A moment hierarchy for spins 1 on a ring of 20 with second-neighbour bonds

All 20 sites have spin s = 1. H = Σ J Sᵢ·Sⱼ over 40 bonds:
J = 1 on the path 1–2–…–20, 1–3, 1–19, 1–20, 2–4, 2–20, 3–5, 4–6, 5–7, 6–8, 7–9, 8–10, 9–11, 10–12, 11–13, 12–14, 13–15, 14–16, 15–17, 16–18, 17–19, 18–20
It has 3.5×10⁹ states and 40 site symmetries. Enclose its ground-state energy E₀.

Bounds are rounded outwards (lower ones down, upper ones up), and μ is rounded up. Gaps and percentages come from the printed bounds.

Luttinger–Tisza. The matrix J has det(x − J) = x(x + 2)²(x + 1)⁴(x − 4)(x² − 5)²(x⁴ − 2x³ − 6x² + 2x + 1)². Its lowest eigenvalue is about −2.2361 (2-fold), so J + μ ⪰ 0 for μ = 2.237. Then H + ½Σ μSᵢ² is a sum of squares, and E₀ ≥ −½Σ μ s(s+1) = −½(20×2.237×2) ≥ −44.740. With s² instead, unentangled states have ⟨H⟩ ≥ −22.370.

Or split H into solvable pieces and their symmetry images, and add up the minima. S(A) sums the spins on the sites A:
  0.25 S₁·S(3,19) ≥ −0.25×1×(2 + 1) = −0.75 [20 images]
  0.25 S(1,2,3)² ≥ 0 [20 images]
Pairs in several pieces get their full J: 2×0.5 = 1 on 1–2; 0.5 + 2×0.25 = 1 on 1–3 (and pairs equivalent by symmetry). Subtract the squares' s(s+1) terms, 15×2 = 30. So E₀ ≥ −20×0.75 − 30 = −45. Luttinger–Tisza's optimum would make 0.25 S₁·S(3,19) ≈ −0.81, below its minimum.

Singlets on 1–2, 3–5, 4–6, 7–9, 8–10, 11–13, 12–14, 15–17, 16–18, 19–20 give E₀ ≤ −10×2 = −20.

Matrix-product states of spin 0 keeping 10, 30, 100 and 300 multiplets (21 s) certify E₀ ≤ −29.590, −30.284, −30.436 and −30.447. From below, minimize ⟨H⟩ over moments that obey ⟨O†O⟩ ≥ 0 for O in a growing span of operators, and two commutator conditions that any ground state meets. Quadratics are Sᵢ·Sⱼ, Sᵢ×Sⱼ and the symmetric traceless tensors SᵢᵃSⱼᵇ (also with i = j). Gaps are relative to the best trial energy, −30.447:
  the identity and the 20 spins, which is Luttinger–Tisza with the best μ (10 moments, <0.1 s): E₀ ≥ −44.722, gap 47%
  + quadratics on the 40 bonds (116 moments, 0.2 s): E₀ ≥ −32.325, gap 6.2%
  + quadratics on 80 pairs within distance 2 (283 moments, 0.3 s): E₀ ≥ −32.014, gap 5.1%
  + quadratics on all 190 pairs (540 moments, 2 s): E₀ ≥ −31.793, gap 4.4%
  + ⟨[H, Sᵢ·Sⱼ×Sₖ]⟩ = 0 (540 moments, 2 s): E₀ ≥ −31.769, gap 4.3%
  + ⟨[O†, [H, O]]⟩ ≥ 0 (540 moments, 6 s): E₀ ≥ −31.548, gap 3.6%
  + Sᵢ(Sⱼ·Sₖ) and Sᵢ·Sⱼ×Sₖ on connected sites (1964 moments, 24 s): E₀ ≥ −30.906, gap 1.5%
So −1.5453 ≤ E₀/20 ≤ −1.5223. Entanglement gains at least −22.37 + 30.447 = 8.077, and the enclosure's width, 0.459, is 5.7% of that.

The quadratics gain 12.929 in reaching −31.793. That bound falls to −32.927 (9% of the gain lost) without Sᵢ·Sⱼ, falls to −37.679 (46% of the gain lost) without Sᵢ×Sⱼ and falls to −31.829 (under 1% of the gain lost) without the tensors.

Uncertified mean ⟨Sᵢ·Sⱼ⟩ in the last relaxation (trial state in brackets), for 160 of the 190 pairs:
  distance 1: −0.362 (−0.360) on 20 pairs like 1–2, −1.183 (−1.162) on 20 pairs like 1–3
  distance 2: 0.586 (0.579) on 20 pairs like 1–4, 0.388 (0.357) on 20 pairs like 1–5
  distance 3: −0.607 (−0.594) on 20 pairs like 1–6, 0.006 (0.033) on 20 pairs like 1–7
  distance 4: 0.422 (0.407) on 20 pairs like 1–8
  distance 5: −0.156 (−0.151) on 20 pairs like 1–10
The pieces' gap of 48% arises as the trial state's unrounded correlations give 0.25 S₁·S(3,19) ≈ −0.58 against −0.75 and 0.25 S(1,2,3)² ≈ 0.56 against 0.

With ⟨H⟩ at most the trial energy, quadratics and commutators certify that in any ground state ⟨Sᵢ·Sⱼ⟩, averaged over the 20 pairs like 1–2, is in [−0.607, −0.151], out of [−2, 1]. Likewise S(S+1) ≤ 7, so the total spin is at most 2.